Laser alignment of methanesulfenyl chloride at 200 GW/cm²

Treat methanesulfenyl chloride (SMILES CSCl) as a rigid rotor with polarizabilities 9.53, 7.09 and 5.98 Å³ along its principal axes of inertia a, b and c (B3LYP/def2-SVPD), in a linearly polarized, nonresonant laser. With no angular momentum about the polarization, a state is a function of the polarization's direction n = (x, y, z) in that frame. In GHz, with L = −i n×∇ on the unit sphere, rounded rotational constants, a coupling of 0.3163 per Å³·GW/cm² and an isotropic shift dropped,

H = 16.9 L_x² + 4.38 L_y² + 3.56 L_z² − 225x² − 70y².

Ignoring nuclear spin, bound the ground level E, the distance δ to the lowest level that is odd under n → −n, and the alignment ⟨x²⟩. All claims are about this model, not about experiment.

Bounds, including derived ones, are rounded outwards (lower ones down, upper ones up). Percentages come from the printed numbers.

Write X = x², Y = y² and Z = z², so that X + Y + Z = 1. Since ‖(iL_x − w·yz)ψ‖² ≥ 0, L_x² ≥ w(Z − Y) − w²YZ for any real w, and cyclically for the other axes. The choices w = (−0.454, 6.56, −6.106) give

16.9 L_x² ≥ −7.6726(Z − Y) − 3.4833604YZ,
4.38 L_y² ≥ 28.7328(X − Z) − 188.487168ZX,
3.56 L_z² ≥ −21.73736(Y − X) − 132.72832016XY,

so H ≥ U ≈ −174.53X − 84.065Y − 36.405Z − 3.483YZ − 188.487ZX − 132.728XY. A quadratic on a triangle is lowest at a corner, or at a stationary point of an edge or of the inside. The corners give −174.530, −84.065 and −36.405, and the stationary points −177.894 at (0.866, 0, 0.134), −177.894 at (0.841, 0.159, 0) and −177.887 at (0.854, 0.079, 0.067). Hence E ≥ −177.90, where the potential alone gives −225.

The table shows what each square is worth, with the other w's optimized again. If the w's add to zero, U is the local energy of the exponential of a quadratic form, as in Barta's method. Slack is the distance to the best upper bound below, −174.25765295, relative to the zero-point energy 50.7.

choice | bound | slack
all three free | −177.90 | 7.2%
sum zero: (−0.454, 6.56, −6.106) | −177.90 | 7.2%
without 16.9 L_x² | −177.97 | 7.3%
without 4.38 L_y² | −197.7 | 46%
without 3.56 L_z² | −191.3 | 34%

Here the third free parameter gains almost nothing over Barta's form.

From above, |x|⁵ has ⟨x²⟩ = 11/13 and energy 7.94·25/9 − 225·11/13 − 70/13, so E ≤ −173.71, too high by 1.1% of the zero-point energy. To converge, keep the spherical harmonics of one parity up to degree J (Ritz's upper bound), and among the rest replace the potential by −225. That lowers H and leaves only degree J + 2 coupled, while higher degrees lie above 3.56(J + 4)(J + 5) − 225.

J (even, odd) | E | odd level | δ | time
0, 1 | [−227, −98] | [−213, −141] | [−115, 86] | 10 ms
2, 3 | [−194, −161] | [−179.9, −170.0] | [−19, 24] | 10 ms
4, 5 | [−175.3, −173.1] | [−174.40, −174.00] | [−1.3, 1.3] | 10 ms
6, 7 | [−174.275, −174.216] | [−174.2540, −174.2466] | [−0.038, 0.029] | 20 ms
8, 9 | [−174.25781, −174.25703] | [−174.252248, −174.252177] | [0.00478, 0.00564] | 20 ms
10, 11 | [−174.2576538, −174.2576483] | [−174.25223581, −174.25223544] | [0.0054124, 0.0054184] | 30 ms
12, 13 | [−174.25765298, −174.25765295] | [−174.25223577, −174.25223575] | [0.00541718, 0.00541723] | 50 ms

This passes the three squares at J = 4. Without the laser δ would be 7.94, so it is now 0.00068 of that. E is concave in the coefficient 225 of −x², with slope −⟨x²⟩. It is at least −172.5504 at 223 and −175.9666 at 227, and at most −174.2576 midway. So (−172.5504 + 174.2576)/2 ≤ ⟨x²⟩ ≤ (−174.2576 + 175.9666)/2, and the a axis of methanesulfenyl chloride has 0.85360 ≤ ⟨x²⟩ ≤ 0.85450. The last Ritz state has means (0.854, 0.075, 0.071) for (X, Y, Z), uncertified.

Gaps and ratios use the printed bounds unless stated. Intermediate decimals and uncertified values are each rounded from full precision.